Cluster expansion of a lattice gas on the hexagonal lattice of chains: how to share the energy among clusters

The infinite hexagonal lattice of chains consists of the integer points (x, y, z), with metric R² = 3x² + 3xy + 3y² + 2z². Each site has an occupation n = 0 or 1, and H = Σ V nᵢnⱼ + Σ W nᵢnⱼnₖ − Σ μ nᵢ, counting each pair once, with couplings labelled by symmetry class. W acts on every image of the equilateral triangle (0,0,0), (1,0,0), (0,1,0) (2 per site).

class | R² | example | pairs per site
1 | 2 | (0,0,0) to (0,0,1) | 1
2 | 3 | (0,0,0) to (1,0,0) | 3
3 | 5 | (0,0,0) to (1,0,1) | 6

Bound the ground-state energy per site, E₀, for (V₁, V₂, V₃, W, μ) = (10, 5, 2, 2, 5), (4, 3, 1, 1, 16) and (4, 4, 2, 1, 35).

With spatial averages θ = ⟨n⟩, P = ⟨nᵢnⱼ⟩ and T = ⟨nᵢnⱼnₖ⟩, the energy per site is E = V₁P₁ + 3V₂P₂ + 6V₃P₃ + 2WT − μθ. If a cluster's energy ε averages to E over its symmetry images, then E₀ ≥ min ε. Equal shares divide each coefficient by the number of such terms in the cluster. Optimized shares, from a linear program, move weight between terms that are congruent under the lattice's symmetries. Consistent marginals also allow differences of congruent products that are not in H, which average to zero too. Every bound is checked exactly on all states. The clusters need not be nested, and a site's letter also stands for its value.

sites | cluster | terms in θ, P₁, P₂, P₃, T | states up to symmetry
6 | a (0,0,0), b (1,0,0), c (0,1,0), d (0,0,1), e (1,0,1), f (0,1,1) | 6, 3, 6, 6, 2 | 13
9 | a (0,0,−1), b (0,−1,0), c (1,−1,0), d (−1,0,0), e (0,0,0), f (1,0,0), g (−1,1,0), k (0,1,0), l (0,0,1) | 9, 2, 12, 12, 6 | 78
10 | a (0,0,0), b (1,0,0), c (2,0,0), d (0,1,0), e (1,1,0), f (0,0,1), g (1,0,1), k (2,0,1), l (0,1,1), m (1,1,1) | 10, 5, 14, 14, 6 | 288
14 | a (1,0,0), b (2,0,0), c (0,1,0), d (1,1,0), e (2,1,0), f (0,2,0), g (1,2,0), k (1,0,1), l (2,0,1), m (0,1,1), o (1,1,1), p (2,1,1), r (0,2,1), s (1,2,1) | 14, 7, 24, 24, 12 | 904

The 6-site cluster can be checked by hand. The table below lists its states up to symmetry, with their sums of the terms in θ, P₁, P₂, P₃, T, and their energies.
For (10, 5, 2, 2, 5), equal shares for (θ, P₁, P₂, P₃, T) are (−5/6, 10/3, 5/2, 2, 2), which gives ε₁ ≥ −5/6.
For (4, 3, 1, 1, 16), equal shares are (−8/3, 4/3, 3/2, 1, 1), which gives ε₂ ≥ −9/2.
For (4, 4, 2, 1, 35), equal shares are (−35/6, 4/3, 2, 2, 1), which gives ε₃ ≥ −38/3.

abcdef | sums of its terms | 6ε₁ | 6ε₂ | 6ε₃
000000 | 0, 0, 0, 0, 0 | 0 | 0 | 0
000001 | 1, 0, 0, 0, 0 | −5 | −16 | −35
000011 | 2, 0, 1, 0, 0 | 5 | −23 | −58
000111 | 3, 0, 3, 0, 1 | 42 | −15 | −63
001001 | 2, 1, 0, 0, 0 | 10 | −24 | −62
001010 | 2, 0, 0, 1, 0 | 2 | −26 | −58
001011 | 3, 1, 1, 1, 0 | 32 | −25 | −73
001110 | 3, 0, 1, 2, 0 | 24 | −27 | −69
001111 | 4, 1, 3, 2, 1 | 81 | −11 | −66
011011 | 4, 2, 2, 2, 0 | 74 | −18 | −76
011101 | 4, 1, 2, 3, 0 | 66 | −20 | −72
011111 | 5, 2, 4, 4, 1 | 135 | 2 | −57
111111 | 6, 3, 6, 6, 2 | 216 | 30 | −30

For (10, 5, 2, 2, 5), take particles only where 2x − 2y + 3z ≡ 0 mod 6 (6-site cell, space group P6/mmm). Its moments (θ, P₁, P₂, P₃, T) are (1/6, 0, 0, 0, 0), so E₀ ≤ −5/6. The table gives a lowest state of each cluster under equal shares, and its lower bounds. Gaps, in brackets, are relative to the ordering energy (a uniformly random configuration’s energy minus this one’s), 29/4 + 5/6 = 97/12. Consistent marginals gain nothing over optimized shares on these clusters. An entry “same” repeats the bound to its left.

sites | lowest state | equal | optimized
6 | 000001 | −5/6 | same
9 | 001100010 | −5/3 (10%) | −5/4 (5.2%)
10 | 0000000110 | −1 (2.1%) | −5/6
14 | 00000000110001 | −15/14 (2.9%) | −5/6

So E₀ = −5/6. On 9 sites equal shares pick 001100010, which, averaged over the cluster's symmetries, gives ⟨b⟩ = 1/2 but ⟨a⟩ = 0, although these are congruent.

For (4, 3, 1, 1, 16), take particles only where y + z ≡ 0 mod 2 (2-site cell, space group Immm). Its moments are (1/2, 0, 1/6, 1/3, 0), so E₀ ≤ −9/2. Gaps, in brackets, are relative to the ordering energy, −3 + 9/2 = 3/2. Consistent marginals gain nothing over optimized shares on these clusters.

sites | lowest state | equal | optimized
6 | 001110 | −9/2 | same
9 | 011101110 | −37/6 (111%) | −29/6 (22%)
10 | 1010110110 | −38/7 (62%) | −9/2
14 | 01100011000110 | −75/14 (57%) | −9/2

So E₀ = −9/2.

For (4, 4, 2, 1, 35), take vacancies only where x − y ≡ 0 mod 3 (3-site cell, space group P6/mmm). Its moments are (2/3, 2/3, 1/3, 1/3, 0), so E₀ ≤ −38/3. Gaps, in brackets, are relative to the ordering energy, −41/4 + 38/3 = 29/12. Consistent marginals gain nothing over optimized shares on these clusters.

sites | lowest state | equal | optimized
6 | 011011 | −38/3 | same
9 | 011101110 | −52/3 (193%) | −77/6 (6.9%)
10 | 1010110111 | −1067/70 (107%) | −38/3
14 | 01100011110111 | −207/14 (88%) | −38/3

So E₀ = −38/3.

The linear programs for the two largest clusters took 0.1 s on 10 sites and 0.4 s on 14 sites.